Two bosons in a triple well, in one dimension

Two bosons (ħ = m = 1) move in the continuum on the whole line, in the potential v(x) = −4 exp(−(x + 2.5)²/0.5625) − 4 exp(−x²/0.5625) − 5 exp(−(x − 2.5)²/0.5625). They have the Gaussian repulsion w(r) = 2 exp(−r²). E is the lowest level, and E′ the second level.

Bounds, including those on v, orbital energies and Onsager's cost, are rounded outwards (lower ones down, upper ones up). Gaps come from the printed numbers.

Cutting the line at ±7 with Neumann conditions can only lower E, and v ≥ −0.001 outside. With one or two particles out there, their repulsion dropped and the rest bounded as below, the energy is at least −3.234 − 0.001 = −3.235 or −2 × 0.001 = −0.002. So a lower bound for |x| < 7 holds on the whole line, up to −3.235.

Inside the cuts, orbitals 1 to 4 have energies of at least −3.234, −2.516, −2.398, −0.644. Dropping w gives E ≥ −2 × 3.234 = −6.468.

Onsager: w is positive definite, so the two particles with countercharges 0.4, 0.4 and 0.8 at −2.5, 0 and 2.5 have energy ≥ 0, self-terms included. In place of their repulsion, v gains 0.4w(|x + 2.5|) + 0.4w(|x|) + 0.8w(|x − 2.5|), at a cost of ½(2 + 0.4² + 0.4² + 0.8²)w(0) + 0.48w(2.5) + 0.32w(5) ≤ 2.962. The new levels inside the cuts give E ≥ −2 × 1.901 − 2.962 = −6.764, worse than dropping w.

A preliminary trial state gives E ≤ −5.73. Bazley's inequality w ≥ P[P(w + c)⁻¹P]⁻¹P − c holds for any projection P and shift c > 0. If P keeps the orbital products with energy under the cutoff −5.73 + c, all others stay at or above −5.73, and a finite matrix gives the bound. For the orbitals (1,1) alone, ⟨w⟩ ≈ 1.519 would become 1/0.9318 − 0.05 ≈ 1.023 at c = 0.05. The cutoff −5.68 keeps (1,1) and (1,2), where 1/(w + 0.05) ≈ [[0.932, −0.882], [−0.882, 17.769]]. From unrounded entries and orbital energies, H becomes [[−5.392, 0.056], [0.056, −5.741]], which gives −5.750. The final trial state's main configurations in the first eight orbitals have these uncertified weights.
orbitals | energy | in that matrix's lowest state | in the final trial state
(1,2) | −3.234 − 2.516 = −5.750 | 0.9762 | 0.9630
(1,3) | −3.234 − 2.398 = −5.632 | left out | 0.0216
(1,1) | −2 × 3.234 = −6.468 | 0.0238 | 0.0134
(2,3) | −2.516 − 2.398 = −4.914 | left out | 0.0006
(2,2) | −2 × 2.516 = −5.032 | left out | 0.0005
(1,4) | −3.234 − 0.644 = −3.878 | left out | 0.0004
(3,3) | −2 × 2.398 = −4.796 | left out | 0.0002
all others | – | under 0.0005 | 0.0003

Rayleigh–Ritz with walls at ±7 gives upper bounds, and gaps are relative to w's effect, 0.732.
c | cutoff | Neumann states | lower | upper | gap | time
0.05 | −5.68 | 2 | −5.750 | −5.725 | 3.4% | 90 ms
2 | −3.73 | 7 | −5.7363 | −5.7345 | 0.25% | 0.098 s
5 | −0.73 | 33 | −5.73562 | −5.73544 | 0.025% | 0.10 s
10 | 4.27 | 119 | −5.735577 | −5.735558 | 0.0026% | 0.17 s
So −5.735577 ≤ E ≤ −5.735558. Removing one particle leaves one particle in [−3.23389, −3.23388], costing 2.501668 to 2.501697.

The same method encloses the other states.
state | bound without w (inside the cuts) | main orbitals and weight | lower | upper | minus E
second level | −5.750 | (1,3), 95% | −5.6117756 | −5.6117729 | [0.1237824, 0.1238041]
third level | −5.632 | (1,1), 94% | −4.9743860 | −4.9743822 | [0.7611720, 0.7611948]

Other repulsions give:
w | E | E′ − E
0.2 exp(−r²) | [−6.31667, −6.31666] | [0.57066, 0.57068]
0.5 exp(−r²) | [−6.09411, −6.09410] | [0.35421, 0.35423]
exp(−r²) | [−5.78158, −5.78157] | [0.08206, 0.08209]
3 exp(−r²) | [−5.72866, −5.72865] | [0.13367, 0.13369]